Temple's inequality by Wick ordering in three dimensions

(a) A particle in three dimensions has H = −∇² + V with V = x²z²/10 + y⁴/4 + 2z⁴ + x² + y² − yz/4 + z² (ħ²/2m = 1). E₀ is its lowest energy. Enclose E₀ from the mean and variance of H in a Gaussian.
(b) As in (a), with V = x²z²/10 + y⁴/4 + 2z⁴ + x² + y² − yz/4 + 4z².

Bounds are rounded outwards (lower ones down, upper ones up), and energy variances are rounded up. Gaps and percentages come from the rounded numbers as printed.

(a) The ground state is unchanged by every reversal of coordinates that keeps V; let E₁ be the next such level. With V₀ = x² + y² + z²,
  V − V₀ = (1/4)(y² − 2z²)² + z⁴ + x²z²/10 + (yz − 1/8)² − 1/64
V₀'s first such excited state is the one that grows as x² times its Gaussian, at 1 + 1 + 1 + 2 + 2 = 7, so E₁ ≥ 7 − 1/64 > 69/10 = ρ. If E₁ ≥ ρ, then (H − E₀)(H − ρ) ≥ 0, so a state of mean energy η < ρ and variance σ² gives Temple's bounds η − σ²/(ρ − η) ≤ E₀ ≤ η.

If a Gaussian φ² gives x the variance α, the Wick powers :x²: = x² − α, :x³: = x³ − 3αx and :x⁴: = x⁴ − 6αx² + 3α² are orthogonal, with ⟨(:xⁿ:)²⟩ = n!αⁿ. Mixed powers are their products. In them, the constant term of Hφ/φ is η and the rest gives σ².

Take φ = e^(−x²/2 − y²/2 − z²), with variances (1/2, 1/2, 1/4). Then
  Hφ/φ = x²z²/10 + y⁴/4 + 2z⁴ − yz/4 − 3z² + 4
    = (1/10):x²z²: + (1/4):y⁴: + 2:z⁴: + (1/40):x²: + (3/4):y²: − (1/4):yz: + (1/20):z²: + 153/40
  σ² = (1/10)²(1/16) + (1/4)²(3/2) + 2²(3/32) + (1/40)²(1/2) + (3/4)²(1/2) + (1/4)²(1/8) + (1/20)²(1/8) ≤ 0.76
with 49% of that from :z⁴:. So η = 153/40 and E₀ ≥ 153/40 − 0.76/(69/10 − 153/40) = 17603/4920 > 3.577.

Take φ = e^(−x²/2 − 5y²/8 − z²), with variances (1/2, 2/5, 1/4). Then
  Hφ/φ = x²z²/10 + y⁴/4 + 2z⁴ − 9y²/16 − yz/4 − 3z² + 17/4
    = (1/10):x²z²: + (1/4):y⁴: + 2:z⁴: + (1/40):x²: + (3/80):y²: − (1/4):yz: + (1/20):z²: + 1513/400
  σ² = (1/10)²(1/16) + (1/4)²(384/625) + 2²(3/32) + (1/40)²(1/2) + (3/80)²(8/25) + (1/4)²(1/10) + (1/20)²(1/8) ≤ 0.422
with 89% of that from :z⁴:. So η = 1513/400 and E₀ ≥ 1513/400 − 0.422/(69/10 − 1513/400) > 3.647.

So 3.647 ≤ E₀ ≤ 3.783, a gap of 3.6% of the zero-point energy. Numerically (uncertified) E₀ ≈ 3.7611. On the same scale the lower bounds 3.577 and 3.647 miss it by 4.9% and 3.0%, and the upper bounds 3.825 and 3.783 by 1.7% and 0.58%.

(b) With V₀ = x² + y² + 4z²,
  V − V₀ = (1/4)(y² − 2z²)² + z⁴ + x²z²/10 + (yz − 1/8)² − 1/64
V₀'s first such excited state is the one that grows as x² times its Gaussian, at 1 + 1 + 2 + 2 + 2 = 8, so E₁ ≥ 8 − 1/64 > 79/10 = ρ.

Take φ = e^(−x²/2 − y²/2 − 3z²/2), with variances (1/2, 1/2, 1/6). Then
  Hφ/φ = x²z²/10 + y⁴/4 + 2z⁴ − yz/4 − 5z² + 5
    = (1/10):x²z²: + (1/4):y⁴: + 2:z⁴: + (1/60):x²: + (3/4):y²: − (1/4):yz: − (59/20):z²: + 1087/240
  σ² = (1/10)²(1/36) + (1/4)²(3/2) + 2²(1/54) + (1/60)²(1/2) + (3/4)²(1/2) + (1/4)²(1/12) + (59/20)²(1/18) ≤ 0.939
with 51% of that from :z²:. So η = 1087/240 and E₀ ≥ 1087/240 − 0.939/(79/10 − 1087/240) > 4.250.

Take φ = e^(−x²/2 − 5y²/8 − 5z²/4), with variances (1/2, 2/5, 1/5). Then
  Hφ/φ = x²z²/10 + y⁴/4 + 2z⁴ − 9y²/16 − yz/4 − 9z²/4 + 19/4
    = (1/10):x²z²: + (1/4):y⁴: + 2:z⁴: + (1/50):x²: + (3/80):y²: − (1/4):yz: + (1/5):z²: + 889/200
  σ² = (1/10)²(1/25) + (1/4)²(384/625) + 2²(24/625) + (1/50)²(1/2) + (3/80)²(8/25) + (1/4)²(2/25) + (1/5)²(2/25) ≤ 0.202
with 76% of that from :z⁴:. So η = 889/200 and E₀ ≥ 889/200 − 0.202/(79/10 − 889/200) > 4.386.

So 4.386 ≤ E₀ ≤ 4.445, a gap of 1.3% of the zero-point energy. Numerically (uncertified) E₀ ≈ 4.4349. On the same scale the lower bounds 4.250 and 4.386 miss it by 4.2% and 1.1%, and the upper bounds 4.530 and 4.445 by 2.1% and 0.23%.